A one-dimensional mixture of two Bose gases and one Fermi gas with contact repulsion

Spinless particles fill an infinite line, with ħ = 1, total density 1 and pair potentials λc δ(x − x′). We bound the ground-state energy per particle, E, at λ = 0.05, 0.2, 1 and 10.

Species | Density | Mass | c with A | c with B | c with C
A (boson) | 0.5 | 1 | 4 | 1 | 0
B (boson) | 0.3 | 1.25 | 1 | 4 | 4
C (fermion) | 0.2 | 2 | 0 | 4 | –

Bounds on E and e(γ) are rounded outwards (lower ones down, upper ones up). Gaps come from the printed numbers.

A Lieb–Liniger gas of density n, inverse mass μ and coupling g has the energy density μn³e(γ)/2, with γ = g/(μn). Here e rises from γ at weak coupling to π²/3, and is enclosed from its integral equation, at the unrounded γ. The lowest state of any symmetry is bosonic, so this is a lower bound for any set of species that share μ and g. Split H into such pieces, where the μ's of those that hold a species add to at most its 1/mass, and the g's of those that hold a pair to at most its λc. The pieces' energies add to a lower bound. Like fermions never meet, so their coupling counts as ∞.

λ | Piece | n | μ | g | γ | e(γ) ≥ | Energy
0.05 | AB | 0.8 | 0.36 | 0.05 | 0.174 | 0.1448 | 0.01334
0.05 | BC | 0.5 | 0.22 | 0.15 | 1.36 | 0.8053 | 0.01107
0.05 | A | 0.5 | 0.64 | 0.15 | 0.469 | 0.3466 | 0.01386
0.05 | C | 0.2 | 0.28 | ∞ | ∞ | 3.289 | 0.00368
So E ≥ 0.0419. Unused coupling: BC 0.05.
0.2 | AB | 0.8 | 0.3 | 0.2 | 0.833 | 0.5547 | 0.04260
0.2 | BC | 0.5 | 0.5 | 0.6 | 2.40 | 1.181 | 0.03691
0.2 | A | 0.5 | 0.7 | 0.6 | 1.71 | 0.9465 | 0.04141
So E ≥ 0.1209. Unused coupling: BC 0.2.
1 | AB | 0.8 | 0.31 | 1 | 4.03 | 1.591 | 0.1263
1 | BC | 0.5 | 0.489 | 3 | 12.3 | 2.449 | 0.0748
1 | A | 0.5 | 0.69 | 3 | 8.70 | 2.209 | 0.0953
1 | C | 0.2 | 0.011 | ∞ | ∞ | 3.289 | 0.0001
So E ≥ 0.296. Unused coupling: BC 1.
10 | AB | 0.8 | 0.8 | 10 | 15.6 | 2.595 | 0.5315
10 | A | 0.5 | 0.2 | 30 | 300 | 3.246 | 0.0406
10 | C | 0.2 | 0.5 | ∞ | ∞ | 3.289 | 0.0066
So E ≥ 0.578. Unused coupling: BB 30, BC 40.

From above, a group of species shares one Lieb–Liniger wavefunction, with μ averaged over its particles and g over its pairs. Groups that overlap are independent, and add the mean field λc n n′ for each two of their species. Separate domains divide the line; n is then the density inside one, and its energy is weighted by its share.

λ | Group | Domain (share) | n | μ | g | γ | e(γ) ≤ | Energy
0.05 | A | 1 (1) | 0.5 | 1 | 0.2 | 0.400 | 0.3030 | 0.01894
0.05 | B | 1 (1) | 0.3 | 0.8 | 0.2 | 0.833 | 0.5548 | 0.00599
0.05 | C | 1 (1) | 0.2 | 0.5 | ∞ | ∞ | 3.290 | 0.00658
Mean field adds 0.01950, so E ≤ 0.0511.
0.2 | A | 1 (1) | 0.5 | 1 | 0.8 | 1.60 | 0.9024 | 0.05640
0.2 | B | 1 (1) | 0.3 | 0.8 | 0.8 | 3.33 | 1.436 | 0.01551
0.2 | C | 1 (1) | 0.2 | 0.5 | ∞ | ∞ | 3.290 | 0.00658
Mean field adds 0.07800, so E ≤ 0.1565.
1 | A | 1 (1) | 0.5 | 1 | 4 | 8.00 | 2.147 | 0.1342
1 | BC | 1 (1) | 0.5 | 0.68 | ∞ | ∞ | 3.290 | 0.1398
Mean field adds 0.1500, so E ≤ 0.424.
10 | A | 1 (0.64) | 25/32 | 1 | 40 | 51.2 | 3.048 | 0.4651
10 | C | 1 (0.64) | 5/16 | 0.5 | ∞ | ∞ | 3.290 | 0.0161
10 | B | 2 (0.36) | 5/6 | 0.8 | 40 | 60.0 | 3.082 | 0.2568
So E ≤ 0.738.

Method | λ = 0.05 | λ = 0.2 | λ = 1 | λ = 10
E ≥, pieces of one species (0.09 s per λ) | 0.0315 | 0.0784 | 0.169 | 0.236
E ≥, pieces of up to two species (0.04 s) | 0.0419 | 0.1209 | 0.296 | 0.578
E ≥, pieces of up to three species (0.04 s) | 0.0419 | 0.1209 | 0.296 | 0.578
E ≤, all independent | 0.0511 | 0.1565 | 0.560 | 4.137
E ≤, one group | 1.3818 | 1.3818 | 1.382 | 1.382
E ≤, all apart | 0.1302 | 0.3208 | 0.768 | 1.261
E ≤, best grouping | 0.0511 | 0.1565 | 0.424 | 0.738
best gap/upper bound | 18% | 23% | 30% | 22%